Bounds on the lowest ²Σu⁺ and ⁴Σu⁺ levels of He₂H₂³⁺ (line, R = 1.5 bohr)

Three electrons move in the continuum around fixed nuclei: H(1), He(1), He(2) and H(2) lie on a line in that order, with spacing R, where R = 1.5. In atomic units Ĥ = h₁ + h₂ + h₃ + 1/r₁₂ + 1/r₁₃ + 1/r₂₃, with h = −∇²/2 − 1/r_H(1) − 2/r_He(1) − 2/r_He(2) − 1/r_H(2). Energies omit the nuclear repulsion, 2·2/1.5 + 4/1.5 + 2·2/3 + 1/4.5 ≈ 6.889. The point group is D∞h, of whose rotations about the z axis only multiples of 45° are used to sort the states. In each of the sectors ²Σu⁺ (transforming like z) and ⁴Σu⁺, the levels are E₀ ≤ E₁ ≤ …, with each multiplet counted once. Enclose E₀.

Bounds are rounded outwards (lower ones and ρ down, upper ones up). Percentage gaps come from the printed numbers.

The simplest bound unites the centres. With the hydrogen-like g_A = −∇²/2 − 6/r_A, h = (1/6)g_H(1) + (1/3)g_He(1) + (1/3)g_He(2) + (1/6)g_H(2), so dropping the repulsion and filling each g's shells gives at least −40.5 for doublets (1s² 2s) and −27 for quartets (1s 2s 2p). The states of h below −1 are counted by the eigenvalues above 1 of its Birman–Schwinger kernel. Expanding that in 2024 Sturmians, with a bound on the rest, shows that eigenvalue number 24 is at most 0.974, so there are only 23: 5×σg + 4×σu + 3×πu + 2×πg + δg + δu. Gaussian orbitals |i⟩ approximate those, and 2×σg + πu + σu + πg more allow for correlation. Bounds on their residuals prove h ≥ Σ eᵢ|i⟩⟨i| − 1(1 − P), where P projects on all 30. These are the main ones used below, with their radius about the centre of charge, their mean inverse distance from each kind of centre (which shows where they sit) and their e:

orbital | √⟨r²⟩ | ⟨1/r_H(1)⟩ | ⟨1/r_He(1)⟩ | e
1σg | 0.995 | 0.48 | 1.39 | −4.603
1σu | 1.24 | 0.54 | 1.38 | −3.863
2σg | 2.21 | 0.77 | 0.61 | −2.475
1πu | 1.69 | 0.41 | 0.69 | −2.358
2σu | 2.4 | 0.75 | 0.64 | −2.190
3σg | 2.2 | 0.38 | 0.60 | −1.891
1πg | 2.3 | 0.44 | 0.54 | −1.756
1δg | 2.6 | 0.33 | 0.44 | −1.449
3σu | 3.0 | 0.44 | 0.40 | −1.309
4σg | 3.5 | 0.41 | 0.44 | −1.286
5σg | 3.9 | 0.29 | 0.40 | −1.115

Without repulsion a configuration has its bare energy, the sum of its e. Bazley's projection restores part of the repulsion: by Cauchy–Schwarz, 1/r₁₂ is at least the operator that is (Q r₁₂ Q)⁻¹ on a set Q of orbital pairs and 0 elsewhere. One use of it is to split Ĥ into pairs, as half the sum of hᵢ + hⱼ + 2/rᵢⱼ. Each term is then above −7.310 (³Σu⁺) as a triplet and −7.575 (¹Σg⁺) as a singlet. That gives (3/4)(−7.310 − 7.575) ≥ −11.164 for doublets, which have on average 3/2 pairs of each kind, and (3/2)(−7.310) ≥ −10.965 for quartets, whose three pairs are all triplets. With the three projected repulsions kept together, a state with an electron outside P is only known to lie above the other two electrons' bound plus that electron's −1. That is a ceiling on the bounds, at −8.321 − 1 = −9.321 for doublets and −7.874 − 1 = −8.874 for quartets. With all pairs in Q, the sectors with the lowest bounds are:

sector | lowest configuration | bare | configurations | E₀ ≥
²Σu⁺ | (1σg)² 1σu | −4.603 − 4.603 − 3.863 = −13.069 | 651 | −10.754
²Σg⁺ | 1σg (1σu)² | −4.603 − 3.863 − 3.863 = −12.329 | 655 | −10.149
²Πu | (1σg)² 1πu | −4.603 − 4.603 − 2.358 = −11.564 | 874 | −9.566
²Πg | (1σg)² 1πg | −4.603 − 4.603 − 1.756 = −10.962 | 869 | ceiling
²Δg | (1σg)² 1δg | −4.603 − 4.603 − 1.449 = −10.655 | 542 | ceiling
⁴Σu⁺ | 1σg 1σu 2σg | −4.603 − 3.863 − 2.475 = −10.941 | 272 | −9.401
⁴Σg⁺ | 1σg 1σu 2σu | −4.603 − 3.863 − 2.190 = −10.656 | 254 | −9.172
⁴Πg | 1σg 1σu 1πu | −4.603 − 3.863 − 2.358 = −10.824 | 406 | −9.151
⁴Πu | 1σg 1σu 1πg | −4.603 − 3.863 − 1.756 = −10.222 | 399 | ceiling
⁴Δu | 1σg 1σu 1δg | −4.603 − 3.863 − 1.449 = −9.915 | 245 | ceiling

The next bare energies in ²Σu⁺ are (1σg)² 2σu at −11.396, 1σg 1σu 2σg at −10.941 and (1σg)² 3σu at −10.515. The next bare energies in ⁴Σu⁺ are 1σg 1σu 3σg at −10.357, 1σg 1σu 4σg at −9.752 and 1σg 1σu 5σg at −9.581. With Q limited to pairs of the lowest orbitals (36 s in all), the ceiling and the first two levels' bounds are:

orbitals | ²Σu⁺ ceiling | E₀ ≥ | E₁ ≥ | ⁴Σu⁺ ceiling | E₀ ≥ | E₁ ≥
2 | −9.389 | −10.915 | −10.580 | −8.917 | −10.393 | −9.809
3 | −9.373 | −10.887 | −10.564 | −8.900 | −9.792 | −9.513
5 | −9.368 | −10.880 | −10.559 | −8.900 | −9.792 | −9.513
7 | −9.358 | −10.847 | −9.673 | −8.894 | −9.458 | −9.181
13 | −9.355 | −10.840 | −9.670 | −8.893 | −9.455 | −9.180
23 | −9.348 | −10.818 | −9.648 | −8.887 | −9.430 | −8.909
26 | −9.331 | −10.791 | −9.621 | −8.877 | −9.412 | −8.896
30 | −9.321 | −10.754 | −9.591 | −8.874 | −9.401 | −8.886

For a normalized ψ of K symmetrized correlated Gaussians, λ = ⟨Ĥ⟩ is an upper bound and r = (Ĥ − λ)ψ is the residual. If λ < ρ ≤ E₁, then (Ĥ − E₀)(Ĥ − ρ) ≥ 0, which gives Temple's E₀ ≥ λ − ‖r‖²/(ρ − λ). Even with half its kinetic energy, h is certified to stay above −7.2. So with T the electrons' kinetic energy and any s > 0, Ĥ + c ≥ (T + s)/2 for c = 21.6 + s/2. Dividing the product by Ĥ + c discounts the residual's short wavelengths, and gives the weighted bound E₀ ≥ λ − μ(ρ + c)/(ρ − λ) for a certified μ ≥ 2⟨r|(T + s)⁻¹|r⟩. Both norms are rounded up far enough to cover the rounding of λ.

²Σu⁺ has ρ = −9.591, s = 5 and c = 24.1:

K | λ | ‖r‖² | μ | Temple's bound | weighted bound | seconds
2 | −10.349 | 11.7 | 0.356 | −25.8 | −17.164 | 0.2
4 | −10.491 | 9.86 | 0.197 | −21.5 | −13.667 | 0.3
8 | −10.573 | 6.24 | 0.111 | −16.93 | −12.214 | 0.7
16 | −10.619 | 4.92 | 0.0448 | −15.41 | −11.252 | 2.2
32 | −10.638 | 3.13 | 0.0153 | −13.63 | −10.851 | 6.1
64 | −10.6440 | 1.71 | 0.00437 | −12.27 | −10.7043 | 23
128 | −10.6456 | 0.883 | 0.00109 | −11.483 | −10.6606 | 87

In the last row ρ − λ = 1.0546, so the weighted bound subtracts 0.00109·14.509/1.0546 ≤ 0.0150.

⁴Σu⁺ has ρ = −8.886, s = 5 and c = 24.1:

K | λ | ‖r‖² | μ | Temple's bound | weighted bound | seconds
2 | −8.915 | 10.5 | 0.523 | −371.0 | −283.292 | 0.2
4 | −9.175 | 9.70 | 0.257 | −42.8 | −22.705 | 0.3
8 | −9.287 | 6.92 | 0.113 | −26.6 | −13.575 | 0.8
16 | −9.338 | 5.11 | 0.0469 | −20.7 | −10.917 | 2.3
32 | −9.358 | 3.17 | 0.0154 | −16.08 | −9.855 | 6.4
64 | −9.364 | 1.58 | 0.00387 | −12.67 | −9.488 | 23
128 | −9.3659 | 0.842 | 0.000905 | −11.13 | −9.3946 | 93

In the last row ρ − λ = 0.4799, so the weighted bound subtracts 0.000905·15.214/0.4799 ≤ 0.0287.

Here are the lower bounds together. In brackets is each one's gap to the best upper bound, relative to the ionization energy (the ion's ground energy, from a separate trial function, less this level's upper bound: −8.279 + 10.645 = 2.366 for ²Σu⁺) and the mean electron repulsion (1.487 for ⁴Σu⁺).

method | ²Σu⁺ | ⁴Σu⁺
united centres | −40.5 (1262%) | −27 (1186%)
bare | −13.069 (102%) | −10.941 (106%)
pairs | −11.164 (22%) | −10.965 (108%)
Bazley, 30 orbitals | −10.754 (4.6%) | −9.401 (2.4%)
Temple | −11.483 (35%) | −11.13 (119%)
weighted | −10.6606 (0.63%) | −9.3946 (1.9%)
E₀ ∈ | [−10.6606, −10.6456] | [−9.3946, −9.3659]

⁴Σu⁺ − ²Σu⁺ is in [1.2510, 1.2947], and the first row whose bound on ⁴Σu⁺ proves that order is "Bazley, 30 orbitals". Adding at least 6.888 for the centres puts ²Σu⁺ above −3.773, at least 1.074 above separated ground-state He + He⁺ + H⁺ + H⁺ (at most −(2 − 5/16)² − 2 ≤ −4.847, by a screened 1s² trial function). Adding at least 6.888 for the centres puts ⁴Σu⁺ above −2.507, at least 1.993 above separated ground-state He⁺ + He⁺ + H + H⁺ (−2 − 2 − 1/2 = −4.5). The lowest doublet is ²Σu⁺, as the same methods give ²Σg⁺ ≥ −10.149, ²Πu ≥ −9.566 and at least −9.321 in every other sector. The lowest quartet is ⁴Σu⁺, as the same methods give ⁴Σg⁺ ≥ −9.172, ⁴Πg ≥ −9.151 and at least −8.874 in every other sector. The last trial functions have these means, which are not bounds (Σ runs over the electrons or their pairs, and equivalent centres are averaged):

state | kinetic energy | r₁₂ | Σ1/rᵢⱼ | Σ1/r_H(1) | Σ1/r_He(1)
²Σu⁺ | 5.273 | 1.77 | 2.195 | 1.579 | 3.739
⁴Σu⁺ | 5.450 | 2.44 | 1.487 | 1.792 | 3.180